Completing the square for H₆⁵⁺ as a hexagon

Nuclei 1–6, each of charge 1, are fixed in order around a regular hexagon of side 0.8 about the origin of the xy plane, with 1 on the x axis. An electron in ℝ³, at distances r₁, …, r₆ from them, has H = −½Δ − 1/r₁ − … − 1/r₆ in atomic units. We bound its ground energy E from below by an inequality that holds point by point.

Bounds are rounded outwards (lower ones down, upper ones up), and the proved floor on W also leaves a small margin. Gaps, and the percentages of them closed, come from the printed numbers.

For any real vector field F, ‖∇ψ + Fψ‖² ≥ 0 shows that E is at least the infimum of W = V + ½div F − ½|F|², V being H's potential. With unit vectors uᵢ pointing away from the nuclei, div uᵢ = 2/rᵢ. So F = u₁ + u₂ + u₃ + u₄ + u₅ + u₆ cancels V exactly, but reaches |F| = 6 far away and proves only E ≥ −18.

The point group D₆h makes all 6 sites equivalent. The distances are
site | to 1 | to 2 | to 3 | to 4 | to 5 | to 6
1 | 0 | 0.8 | 1.39 | 1.6 | 1.39 | 0.8

Keep those cusps but let F = Σ fᵢuᵢ weaken with tᵢ = rᵢ/(rᵢ + 1). Then V + ½div F = Σ [(fᵢ − Zᵢ)/rᵢ + ½uᵢ·∇fᵢ], Zᵢ being the charges. Tuning the coefficients, and then searching among round ones nearby, gives
f₁ = 1 − 1.5t₁ − 3.5t₁² + 2t₁(t₂+t₆) + 0.5t₁(t₃+t₅) − 0.5t₁t₄,
and the others by symmetry. Far away every t is 1, so Σ fᵢ = 6×0.5 = 3 and W = −4.5. At some nearer points, in floating point, with W from the two rounded columns before it:
point | all tᵢ | all fᵢ | V + ½div F | ½F² | W
centroid | 0.44 0.44 0.44 0.44 0.44 0.44 | 0.53 0.53 0.53 0.53 0.53 0.53 | −5.113 | 0.000 | −5.113
midway 1–2 | 0.29 0.29 0.51 0.59 0.59 0.51 | 0.82 0.82 0.30 0.35 0.35 0.30 | −4.483 | 0.565 | −5.048
midway 1–3 | 0.41 0.29 0.41 0.51 0.55 0.51 | 0.54 0.82 0.54 0.39 0.41 0.39 | −5.027 | 0.014 | −5.041
1 beyond 1, seen from the centroid | 0.50 0.61 0.70 0.72 0.70 0.61 | 0.76 0.44 0.31 0.37 0.31 0.44 | −1.909 | 3.156 | −5.065
At a nucleus W stays finite, but can depend on the direction of approach: −4.56 ± 0.56 at 1. The lowest value that a search finds is −5.648, at the distances 0.28, 0.97, 1.6, 1.9, 1.6, 0.97 from the nuclei. Points prove nothing between them, so interval arithmetic covers space, up to symmetry, with about 20000 boxes, and proves W ≥ −5.66 in all of them and beyond. Hence E ≥ −5.66.

W is concave in the coefficients, so tuning them is a convex problem. The proved floors below come from unrounded coefficients, tuned with a penalty on their size and a margin far away to spare boxes; the last column is the optimum without those, on sample points and uncertified. If ten million boxes give no proof, the penalty is raised, and the table counts only the last try. Gaps are measured from the top of −5.36046 ≤ E ≤ −5.35963, which 20 Sturmian shells give in 0.8 s.
terms in fᵢ | coefficients | E ≥ | gap/(−E) | boxes | time | optimum
tᵢ | 1 | −7.83 | 46% | 900 | 0.1 s | −7.80
up to tᵢ² | 2 | −7.11 | 33% | 2000 | 0.2 s | −7.03
up to tᵢ⁴ | 4 | −6.12 | 14% | 10000 | 0.2 s | −6.11
up to tᵢ², tᵢtⱼ | 5 | −5.58 | 4.1% | 100000 | 1.0 s | −5.55
up to tᵢ³, tᵢtⱼ | 6 | −5.41 | 0.94% | 1000000 | 6.5 s | −5.408
up to tᵢ⁴, tᵢtⱼ, tᵢ²tⱼ, tᵢtⱼ² | 13 | −5.377 | 0.32% | 3000000 | 14 s | −5.373

From the optimum −7.03, two more powers of tᵢ close 55% of the gap, and the products tᵢtⱼ instead close 89%. In the second row, 95% of the optimum's Lagrange multipliers sit within 0.05 of {1–6}, where W swings over −5.48 ± 1.53 with the direction. With the products that swing is ± 0.47. Leaving out one product and its symmetric partners lowers the optimum −5.55 to −5.59 for t₁t₂ (0.8 apart), but widens the fourth row's optimal gap by under a fifth for t₁t₃ (1.39 apart) or t₁t₄ (1.6 apart).